Making a bootstrap see the offset charge of a Cooper-pair box with Josephson energy −0.5 cos φ

An island has H = 4(n − g)² + V in units of e²/2C, with V = −0.5 cos φ and offset charge g = 0.4. The phase has period 2π, and n = −i d/dφ counts Cooper pairs, with no cut-off. Bound the ground energy E₀.

Bounds, including those on the charging energy, ε and the shift, are rounded outwards (lower ones down, upper ones up). Gaps and percentages come from the printed numbers.

The charging energy is 4n² − 3.2n + 0.64. With u = exp(iφ), n − g has the same commutators as n, so squares alone can't prove more than the ground energy at g = 0. But charges are integers, which makes P = n(n − 1) nonnegative.

Subtracting
  2.9n(n − 1)
leaves the charging energy 1.1n² − 0.3n + 0.64, which is at least 0.6195 for all real n. Its offset can only raise the energy, so E₀ ≥ 0.6195 + min ε, where ε is the local energy of any exp F under 1.1n² + V. Take
  F = 0.34 cos φ
  ∂F = −0.34 sin φ
  ε = −0.06358 − 0.126 cos φ + 0.06358 cos 2φ
A sum of squares proves ε ≥ −0.159, so E₀ ≥ 0.4605. On the charge states −1, 0, 1, 2,
  H = [7.84, −0.25, 0, 0; −0.25, 0.64, −0.25, 0; 0, −0.25, 1.44, −0.25; 0, 0, −0.25, 10.24],
and the vector (0.03, 1, 0.29, 0.01) gives E₀ ≤ 0.56008.

Level L imposes ⟨O†O⟩ ≥ 0 on products of up to L of V's exponentials, or up to L − 1 and one charge, and ⟨O†PO⟩ ≥ 0 on products of up to L − 1. The duals are checked exactly. The gap is the distance to the best upper bound, relative to the shift E₀(g) − E₀(0) ≈ 0.591.

L | free moments | lower bound without P | with P | gap | seconds
1 | 5 | −0.060 | 0.462 | 0.17 | 0.01
2 | 11 | −0.03115 | 0.55934 | 9.0×10⁻⁴ | 0.02
3 | 17 | −0.03103970 | 0.55987367 | 9.1×10⁻⁷ | 0.02

A trial state with |n| ≤ 30 gives E₀ ≤ 0.55987421. At g = 0, the last bound without P and a similar trial state put E₀(0) in [−0.03103970, −0.03103939], so the shift lies in [0.59091306, 0.59091391].

kept at level 2 (selected cases) | lower bound | part of the full gain
no P | −0.0312 | 0%
only ⟨P⟩ ≥ 0 | 0.5131 | 92.2%
everything | 0.5593 | 100%

The last optimum without P has ⟨n⟩ = g and ⟨n(n − 1)⟩ = −0.23, which no integer charge allows.

As the offset varies:

g | E₀, from level 2 and a trial state
0.1 | [0.00753, 0.00770]
0.2 | [0.12295, 0.12321]
0.3 | [0.31179, 0.31225]
0.5 | [0.742335, 0.742429]